Sum-rule bounds on the polarizability of H₃SiI

H₃SiI has Si–I in that order along the threefold axis z, and one H in the yz plane. It has Si–H = 1.49 Å, Si–I = 2.47 Å and ∠HSiI = 109°. Ĥ is the Coulomb Hamiltonian of 6 electrons (36 more are frozen) in 6 orbitals: 9a₁² 6e⁴ of Hartree–Fock (RHF) in def2-TZVPD (whose core potential replaces a further 28 electrons, not counted in the labels), and the 3 virtual combinations spanning their coupled response to an electric field along z. Its rounded integrals define a finite-basis problem, not the continuum one. Energies are in Eh, with totals counted from E(RHF) = −587.385 Eh. The Fock levels are 9a₁ −0.448, 6e −0.376, v₁ 0.087 and v₂ 0.166. Percentages are uncertified weights of vectors in excitations i → a of the RHF determinant (only the largest are listed).

ψ is the lowest of 95 ¹A′ states (in Cs). An excited state n, at ω above it, has strength s = |⟨n|Z|ψ⟩|², where Z sums the electrons' coordinates. Bound α_zz = 2Σs/ω in atomic units, from the sums m_k = Σsωᵏ, which are expectation values in ψ, and a sharp floor under ω. Bounds are rounded outwards. Widths are taken from the printed bounds; other table entries, intermediate steps and diagnostics use unrounded values.

Z takes ψ into 94 excited ¹A′ states, as 55% 9a₁ → v₁ and 44% 6e → v₂. The lowest (98% 6e → v₁) has ω ≥ Δ = 0.248. Both ψ and Δ come from an untimed diagonalization, and are then verified. The sums are m₀ = 11.6801, m₁ = 4.65544, m₂ = 1.86590 and m₃ = 0.755701. Putting every ω at Δ gives Unsöld's α_zz ≤ 2m₀/Δ = 23.360/0.248 ≈ 94.2. The mean is a₁ = m₁/m₀ = 0.39858, so by convexity α_zz ≥ 23.360/0.39858 ≈ 58.60. With the variance b₁² = m₂/m₀ − a₁² ≈ 0.00089, the worst case is a 2×2 matrix with elements a₁, b₁ and a* that has one level at Δ. That needs a* = 0.248 + 0.00089/(0.39858 − 0.248) ≈ 0.2539, so α_zz ≤ 23.360/(0.39858 − 0.00089/0.2539) ≈ 59.13. From m₃ the true element is a₂ ≈ 0.7606, and 23.360/(0.39858 − 0.00089/0.7606) ≈ 58.780 is a lower bound again. In general the sums through m_2k fix k Lanczos steps, and α_zz = 2m₀/(a₁ − b₁²/(a₂ − b₂²/…)). As the derivatives of 1/ω alternate in sign, this is too low when cut off after a_k (Gauss), and too high when closed by the a* that puts a pole at Δ (Radau):
k | a_k | b_k | a* | α_zz ≥ | ≤ | width/middle
1 | 0.3986 | 0.02976 | 0.2539 | 58.60 | 59.13 | 0.90%
2 | 0.7606 | 0.3033 | 0.4295 | 58.780 | 58.849 | 0.12%
3 | 0.9406 | 0.4442 | 0.6340 | 58.806 | 58.822 | 0.027%

The 3 steps take 0.7 ms. At k = 2, Gauss puts the rounded strengths 11.60 at 0.396 and 0.08 at 0.763, and Radau 0.12 at 0.248, 11.54 at 0.399 and 0.03 at 0.942. The uncertified spectrum's main lines are 0.540 at 0.334 (65% 9a₁ → v₁) and 11.1 at 0.400 (64% 6e → v₂). Radau's pole at Δ gives 1.6% of its bound, but that level is dark. The upper side has 48% of the unrounded slack. The oscillator strengths sum to 2m₁ = 9.31, against 6 active electrons, and Kirkwood's continuum formula 4m₀²/6 = 90.95 is no lower bound here: it exceeds the upper one.

For comparison, coupled Hartree–Fock with all explicit electrons and all of def2-TZVPD gives α_zz = 77.4 (uncertified). At a frequency ν < 0.248, 2/ω becomes 1/(ω − ν) + 1/(ω + ν). At k = 3, the ν² coefficient of α_zz lies in [374.9, 376.7], and α_zz(ν) in:
ν | k = 1 | k = 2 | k = 3
0.074 | [60.70, 61.40] | [60.90, 61.01] | [60.933, 60.962]
0.15 | [68.2, 70.1] | [68.59, 68.93] | [68.66, 68.78]
0.22 | [84.2, 95.6] | [84.9, 87.7] | [85.1, 86.4]

Changing Si–I from 2.47 Å, with new orbitals:
Si–I | Δ | m₀ | a₁ | b₁ | α_zz at k = 1 | at k = 3
2.10 Å | 0.318 | 11.76 | 0.4355 | 0.0282 | [53.98, 54.30] | [54.1736, 54.1812]
2.90 Å | 0.166 | 11.91 | 0.3266 | 0.0673 | [72.9, 78.6] | [75.49, 75.71]
3.30 Å | 0.107 | 12.14 | 0.2534 | 0.0886 | [95.8, 118.8] | [104.33, 104.50]
4.00 Å | 0.045 | 11.56 | 0.1517 | 0.0865 | [152, 267] | [174.0, 176.9]

So α_zz rises at each step from 2.10 Å to 4.00 Å.